Exactly solvable pieces for the spin-1/2 Heisenberg model on the J₁–J₂–J₃ square lattice, J = (1, 2/3, 1/3)

Spins 1/2 sit on the infinite J₁–J₂–J₃ square lattice. Its 2D cell has one site (A), and A(1,0) is A shifted by (1,0) cells. Each cell's six bonds form three symmetry classes:
class 1, J₁ = 1: A–A(1,0), A–A(0,1) (first neighbours, making a connected net)
class 2, J₂ = 2/3: A–A(1,1), A–A(1,−1) (second neighbours, making separate nets)
class 3, J₃ = 1/3: A–A(2,0), A–A(0,2) (third neighbours, making separate nets)
H = Σ J Sᵢ·Sⱼ counts each bond once, with ħ = 1. Bound the ground-state energy per site, e.

Decimal bounds are rounded outwards (lower ones down, upper ones up). Gaps and percentages come from the printed numbers.

Let cₖ be the mean of ⟨S·S⟩ over class k. The classes have 2, 2 and 2 bonds per site, so e = 2c₁ + (4/3)c₂ + (2/3)c₃. An operator inequality on a small piece, averaged over its symmetry copies, constrains c₁, c₂ and c₃ in any state. Minimizing e under such constraints gives a lower bound. A piece's sites are numbered as listed, and a sum of spins shares its letter with its quantum number.

Single bonds allow −3/4 ≤ c₁, c₂, c₃ ≤ 1/4, so e ≥ −3, with the optimum c = (−3/4, −3/4, −3/4).

Stars.
(a) On the eight-arm star {A, A(1,0), A(−1,0), A(0,1), A(0,−1), A(2,0), A(−2,0), A(0,2), A(0,−2)}, K = S₂+…+S₉ and T = S₁+K give S₁·K = (1/2)T(T+1) − (1/2)K(K+1) − 3/8, with minimum −5/2 at (K, T) = (4, 7/2) (next −2 at (3, 5/2), then −3/2 at (2, 3/2)). Its bonds 1–2, 1–3, 1–4, 1–5 (class 1) and 1–6, 1–7, 1–8, 1–9 (class 3) give 4c₁ + 4c₃ ≥ −5/2, which the last optimum's −6 violates.
(b) The eight-arm star {A, A(1,0), A(−1,0), A(0,1), A(0,−1), A(1,1), A(1,−1), A(−1,1), A(−1,−1)} has the levels of (a). Its bonds 1–2, 1–3, 1–4, 1–5 (class 1) and 1–6, 1–7, 1–8, 1–9 (class 2) give 4c₁ + 4c₂ ≥ −5/2, which the last optimum's −6 violates.
By (a) and (b), e = (1/6)(4c₁ + 4c₃) + (1/3)(4c₁ + 4c₂) ≥ −5/12 − 5/6 = −5/4, now at c = (−3/8, −1/4, −1/4).

Simplices.
(c) On the triangle {A, A(1,0), A(0,−1)}, T = S₁+S₂+S₃ gives S₁·S₂ + S₁·S₃ + S₂·S₃ = (1/2)T(T+1) − 9/8, with minimum −3/4 at T = 1/2 (next 3/4 at 3/2). Its bonds 1–2, 1–3 (class 1) and 2–3 (class 2) give 2c₁ + c₂ ≥ −3/4, which the last optimum's −1 violates.
(d) The triangle {A, A(1,0), A(−1,0)} has the levels of (c). Its bonds 1–2, 1–3 (class 1) and 2–3 (class 3) give 2c₁ + c₃ ≥ −3/4, which the last optimum's −1 violates.
(e) On the 5-site simplex {A, A(1,0), A(−1,0), A(0,1), A(0,−1)}, T = S₁+…+S₅ gives (the sum of all pairs' products among S₁, S₂, S₃, S₄, S₅) = (1/2)T(T+1) − 15/8, with minimum −3/2 at T = 1/2 (next 0 at 3/2, then 5/2 at 5/2). Its bonds 1–2, 1–3, 1–4, 1–5 (class 1), 2–4, 2–5, 3–4, 3–5 (class 2) and 2–3, 4–5 (class 3) give 4c₁ + 4c₂ + 2c₃ ≥ −3/2, which the last optimum's −3 violates.
By (c), (d) and (e), e = (1/3)(2c₁ + c₂) + (1/6)(2c₁ + c₃) + (1/4)(4c₁ + 4c₂ + 2c₃) ≥ −1/4 − 1/8 − 3/8 = −3/4, now at c = (−3/8, 0, 0).

Complete multipartite pieces.
(f) On the triangular bipyramid {A, A(1,0), A(0,1), A(−1,0), A(1,1)}, K = S₄+S₅ and T = S₁+S₂+S₃+K give S₁·S₂ + S₁·S₃ + S₁·K + S₂·S₃ + S₂·K + S₃·K = (1/2)T(T+1) − (1/2)K(K+1) − 9/8, with minimum −7/4 at (K, T) = (1, 1/2) (next −3/4 at (0, 1/2), then −1/4 at (1, 3/2)). Its bonds 1–2, 1–3, 1–4, 2–5, 3–5 (class 1), 1–5, 2–3, 3–4 (class 2) and 2–4 (class 3) give 5c₁ + 3c₂ + c₃ ≥ −7/4, which the last optimum's −15/8 violates.
By (d), (e) and (f), e = (1/9)(2c₁ + c₃) + (1/6)(4c₁ + 4c₂ + 2c₃) + (2/9)(5c₁ + 3c₂ + c₃) ≥ −1/12 − 1/4 − 7/18 = −13/18, now at c = (−1/3, 0, −1/12).

Pieces with weighted inner bonds.
(g) On the 6-site piece {A, A(1,0), A(2,0), A(−1,0), A(0,1), A(0,−1)}, K = S₁+S₂, L = S₄+S₅+S₆, M = S₃+L and T = K+M give 3K·M + 2(S₄·S₅ + S₄·S₆ + S₅·S₆) + 6S₁·S₂ = (3/2)T(T+1) − (3/2)M(M+1) + L(L+1) + (3/2)K(K+1) − 27/4, with minimum −6 at (K, L, M, T) = (0, 1/2, 0, 0), (0, 1/2, 1, 1), (1, 1/2, 1, 0) and (1, 3/2, 2, 1) (next −3). Its five class-1, four class-2 and three class-3 bonds, counted with their weights, give 18c₁ + 10c₂ + 8c₃ ≥ −6, which the last optimum's −20/3 violates.
(h) On the 6-site piece {A(1,1), A(−1,0), A(0,−1), A, A(1,0), A(0,1)}, K = S₂+S₃, L = S₁+K, M = S₄+S₅+S₆ and T = L+M give 6L·M + 10(S₄·S₅ + S₄·S₆ + S₅·S₆) + 3S₂·S₃ = 3T(T+1) + 2M(M+1) − 3L(L+1) + (3/2)K(K+1) − 27/2, with minimum −57/4 at (K, L, M, T) = (0, 1/2, 1/2, 0), (1, 3/2, 1/2, 1) and (1, 3/2, 3/2, 0) (next −45/4 at (1, 1/2, 1/2, 0)). Its six class-1, five class-2 and two class-3 bonds, counted with their weights, give 44c₁ + 31c₂ + 12c₃ ≥ −57/4, which the last optimum's −47/3 violates.
By (e), (g) and (h), e = (1/67)(4c₁ + 4c₂ + 2c₃) + (7/201)(18c₁ + 10c₂ + 8c₃) + (2/67)(44c₁ + 31c₂ + 12c₃) ≥ −3/134 − 14/67 − 57/134 = −44/67, now at c = (−63/268, −21/268, −33/268).

Trial states give upper bounds.
Point the spins in a plane, and turn them by 105° and 240° per cell along the two axes. Then c₁ = (1/8)cos 105° + (1/8)cos 120°, c₂ = (1/8)cos 15° + (1/8)cos 135° and c₃ = (1/8)cos 120° + (1/8)cos 150°, so e ≤ −0.2604.
Or isolate the tetrahedron {A, A(1,1), A(1,0), A(0,1)}, repeated by (2,0) and (0,2). Rotation-averaged ground states make all other bonds vanish. On {A, A(1,1), A(1,0), A(0,1)}, K = S₁+S₂, L = S₃+S₄ and T = K+L give K·L + (2/3)S₃·S₄ + (2/3)S₁·S₂ = (1/2)T(T+1) − (1/6)L(L+1) − (1/6)K(K+1) − 1, with minimum −5/3 at (K, L, T) = (1, 1, 0). So e ≤ (−5/3)/4 = −5/12 < −0.4166.

Each row keeps the pieces above it, except in the last column. Gaps run from the exact fractions above to the −5/12 of the product of pieces, relative to its magnitude.
pieces added | inequalities kept for these pieces (the strongest for each left side) | e ≥ | gap | e ≥ from these and single bonds
single bonds | 6 | −3.0000 | 620% | −3.0000
stars | 22 | −1.2500 | 200% | −1.2500
simplices | 5 | −0.7500 | 80% | −0.7500
complete multipartite pieces | 23 | −0.7223 | 73% | −0.7778
pieces with weighted inner bonds | 406 | −0.6568 | 58% | −0.6591
The last column also rests on:
  4c₁ + 3c₂ + 2c₃ ≥ −7/4, from equal weights on the triangular bipyramid {A(1,0), A(2,0), A(1,−1), A, A(1,1)}
  10c₁ + 17c₂ + 9c₃ ≥ −6, from weights 6 (1–2), 3 (1–3, 1–4, 1–5, 1–6, 2–3, 2–4, 2–5, 2–6) and 2 (4–5, 4–6, 5–6) on the 6-site piece {A, A(1,1), A(−1,1), A(1,0), A(2,0), A(1,−1)}
  for complete multipartite pieces, e = (2/9)(5c₁ + 3c₂ + c₃) + (2/9)(4c₁ + 3c₂ + 2c₃) ≥ −7/18 − 7/18 = −7/9
  for pieces with weighted inner bonds, e = (37/1047)(18c₁ + 10c₂ + 8c₃) + (2/1047)(10c₁ + 17c₂ + 9c₃) + (32/1047)(44c₁ + 31c₂ + 12c₃) ≥ −74/349 − 4/349 − 152/349 = −230/349
Of the inequalities kept in all rows together, 446 aren't printed above, as no bound in the table needs them.

So −0.6568 ≤ e ≤ −0.4166. The product of pieces, with c = (−1/4, 1/16, 0), leaves slack 3/4 in (e), 17/8 in (g) and 83/16 in (h). Multiplied by 1/67, 7/201 and 2/67, that is 4.7%, 30.8% and 64.5% of the gap of 193/804. With e ≤ −5/12, single bonds and the lettered inequalities force −0.500 ≤ c₁ ≤ 0.125; c₂ ≥ −0.625.

Varying J₂ alone also uses:
  8c₁ + 2c₃ ≥ −5/2, from weights 2 (1–2, 1–3, 1–4, 1–5) and 1 (2–3, 4–5) on the bow tie {A, A(1,0), A(−1,0), A(0,1), A(0,−1)}
  8c₂ + 2c₃ ≥ −5/2, from weights 2 (1–2, 1–3, 1–4, 1–5) and 1 (2–3, 4–5) on the bow tie {A, A(1,1), A(−1,1), A(1,−1), A(−1,−1)}
  16c₁ + 4c₂ + 2c₃ ≥ −9/2, from weights 4 (1–2, 1–3, 1–4, 1–5) and 1 (2–3, 2–4, 2–5, 3–4, 3–5, 4–5) on the 5-site simplex {A, A(1,0), A(−1,0), A(0,1), A(0,−1)}
  12c₁ + 8c₃ ≥ −4, from weights 2 (1–2, 1–3, 1–4, 1–5, 1–6, 1–7, 1–8, 1–9) and 1 (2–3, 4–5, 6–7, 8–9) on the four-triangle windmill {A, A(1,0), A(2,0), A(−1,0), A(−2,0), A(0,1), A(0,2), A(0,−1), A(0,−2)}
  12c₁ + 8c₂ ≥ −4, from weights 2 (1–2, 1–3, 1–4, 1–5, 1–6, 1–7, 1–8, 1–9) and 1 (2–3, 4–5, 6–7, 8–9) on the four-triangle windmill {A, A(1,0), A(1,1), A(−1,0), A(−1,−1), A(0,1), A(−1,1), A(0,−1), A(1,−1)}
The bound is then a broken line:
J₂ | optimal c | e ≥
0 to 2/13 | (−3/10, 1/10, −1/20) | −19/30 + (1/5)J₂
2/13 to 31/69 | (−27/106, −5/106, −25/212) | −187/318 − (5/53)J₂
31/69 to 133/204 | (−321/1268, −75/1268, −135/1268) | −183/317 − (75/634)J₂
133/204 to 47/60 | (−63/268, −21/268, −33/268) | −37/67 − (21/134)J₂
47/60 to 8/9 | (−7/38, −17/76, 5/76) | −37/114 − (17/38)J₂
8/9 to 2 | (−1/10, −7/20, 3/20) | −1/10 − (7/10)J₂